Certifying the spin gap of a C₁₀H₁₀ hydrocarbon with one hexagon in the Hubbard model

The molecule is C₁₀H₁₀, with the SMILES C=C1C=CC(=C)C(=C)C1=C. Its 10 carbons, numbered in that order, have one π orbital each, and the 10 bonds are 1–2–3–4–5–6, 7–8, 9–10, 2–9, 5–7 and 7–9. The Hamiltonian is H = −t Σ hᵢⱼ + U Σ nᵢ↑nᵢ↓, where hᵢⱼ = Σσ (c†ᵢσ cⱼσ + h.c.) hops along a bond. Here t = 1 and U = 3, so energies are in units of t.

For 10 π electrons in this finite lattice model, E(S) is the lowest energy with total spin S. Which spin lies lowest, and by how much?

Bounds are rounded outwards (lower ones down, upper ones up). Gaps and percentages come from the rounded numbers.

The Hückel levels are ±2.318, ±1.556, ±1.334, ±0.506 and ±0.410, so 10 free electrons close a shell below a gap of 0.820. Atom by atom, the frontier orbitals are (0.53, 0.22, −0.37, −0.37, 0.22, 0.53, −0.07, −0.18, −0.07, −0.18) at −0.410 and (0.53, −0.22, −0.37, 0.37, 0.22, −0.53, 0.07, −0.18, −0.07, 0.18) at 0.410. Atoms 1, 3, 5, 8 and 9 form one sublattice, against five in the other, so Lieb's theorem gives S = 0, but not the size of the gap. The table has the first four of the six possible spins.

S | multiplets | free electrons | E(S) ≤ (Lanczos vector)
0 | 19,404 | −12.25 | −6.723
1 | 29,700 | −11.43 | −6.332
2 | 12,375 | −10.42 | −5.835
3 | 1,925 | −7.75 | −4.403

The trial states suggest Δ = E(1) − E(0) ≈ 0.391, but a positive lower bound on Δ needs a lower bound on E(1) above −6.723. We minimize ⟨H⟩ over moments for which ⟨A†B⟩ is a positive semidefinite matrix, and verify the dual solution in interval arithmetic. The sector enters as ⟨A†Z⟩ = 0 for Z = Σnᵢ − 10 and the total Sᶻ − S and S⁺, which annihilate a multiplet's top state. Moments are averaged over particle–hole conjugation and the symmetry (1↔6, 2↔5, 3↔4, 7↔9, 8↔10). Rung 0 draws A and B from 1, cᵢσ, nᵢ, nᵢ↑nᵢ↓, cᵢ↑cᵢ↓ and the spins Sᵢ, and each later rung adds a family, all together with adjoints, spin-rotated images and i ↔ j.

rung | added | moments | seconds | E(0) ≥ | E(1) ≥ | Δ ≥ | Δ ≤
0 | – | 120 and 205 | 0.2 | −12.251 | −11.430 | −4.707 | 5.919
1 | nᵢ↓cᵢ↑ on the 10 atoms | 155 and 275 | 0.2 | −7.409 | −7.091 | −0.368 | 1.077
2 | Sᶻᵢcⱼ↑ + S⁻ᵢcⱼ↓ on the 10 bonds | 277 and 536 | 0.7 | −7.002 | −6.672 | 0.051 | 0.670
3 | Sᶻᵢcₖ↑ + S⁻ᵢcₖ↓ on the 14 pairs i, k two bonds apart | 592 and 1190 | 3.8 | −6.862 | −6.588 | 0.135 | 0.530
4 | nᵢcⱼ↑ on the 10 bonds | 854 and 1758 | 11 | −6.853 | −6.562 | 0.161 | 0.521
5 | c†ᵢσ cⱼσ′ and cᵢσ cⱼσ′ on the 10 bonds | 995 and 2044 | 16 | −6.851 | −6.555 | 0.168 | 0.519
6 | c†ⱼ↓cᵢ↑cᵢ↓ on the 10 bonds | 1312 and 2715 | 23 | −6.822 | −6.520 | 0.203 | 0.490

Rung 2 is the first to prove Δ > 0, and the last bracket is 73% as wide as the expected gap. For the other spins, rung 1 without the condition on S⁺ gives E(S) ≥ −6.324 for all S ≥ 2. So the ground state is a singlet, and these bounds put every other spin at least 0.203 higher. The differences of each rung's two lower bounds, 0.318, 0.330, 0.274, 0.291, 0.296 and 0.302 from rung 1 on, are only estimates. At rung 5, a rotation-invariant mixture with only ⟨S²⟩ ≥ 2 has 995 moments and gives E(1) ≥ −6.834, a loss of 0.279. Keeping Sᶻ = 1 but dropping the condition on S⁺ gives −6.556, a loss of 0.001.

Some uncertified moments at rung 6, beside the symmetry-averaged trial states', are:

moment | S = 0, optimum | S = 0, trial | S = 1, optimum | S = 1, trial
⟨Sᶻ₁⟩ | 0.000 | 0.000 | 0.247 | 0.277
⟨Sᶻ₂⟩ | 0.000 | 0.000 | 0.007 | −0.002
⟨Sᶻ₃⟩ | 0.000 | 0.000 | 0.074 | 0.092
⟨Sᶻ₇⟩ | 0.000 | 0.000 | 0.016 | 0.014
⟨Sᶻ₈⟩ | 0.000 | 0.000 | 0.157 | 0.118
⟨h₁₂⟩ | 1.270 | 1.333 | 0.999 | 0.973
⟨h₂₃⟩ | 0.845 | 0.790 | 1.000 | 1.034
⟨h₂₉⟩ | 0.750 | 0.708 | 0.850 | 0.820
⟨h₃₄⟩ | 1.336 | 1.371 | 1.121 | 1.047
⟨h₇₈⟩ | 1.321 | 1.366 | 1.117 | 1.167
⟨h₇₉⟩ | 0.760 | 0.715 | 0.858 | 0.812
electrons per orbital at −0.506 | 1.658 | 1.691 | 1.447 | 1.484
electrons per orbital at −0.410 | 1.622 | 1.663 | 1.292 | 1.216
electrons per orbital at 0.410 | 0.378 | 0.337 | 0.708 | 0.784
electrons per orbital at 0.506 | 0.342 | 0.309 | 0.553 | 0.516

For other values of U the first rungs give these lower bounds on Δ.

U | E(0) ≤ | E(1) ≤ | difference | rung 1 | rung 2 | rung 3 | rung 4 | rung 5
1 | −9.979 | −9.344 | 0.635 | 0.355 | 0.508 | 0.530 | 0.548 | 0.554
2 | −8.152 | −7.662 | 0.490 | −0.066 | 0.243 | 0.290 | 0.316 | 0.324
4 | −5.624 | −5.301 | 0.323 | −0.562 | −0.075 | 0.044 | 0.066 | 0.073
8 | −3.227 | −3.040 | 0.187 | −0.714 | −0.209 | −0.037 | −0.025 | −0.023
16 | −1.682 | −1.584 | 0.098 | −0.498 | −0.148 | −0.014 | −0.010 | −0.010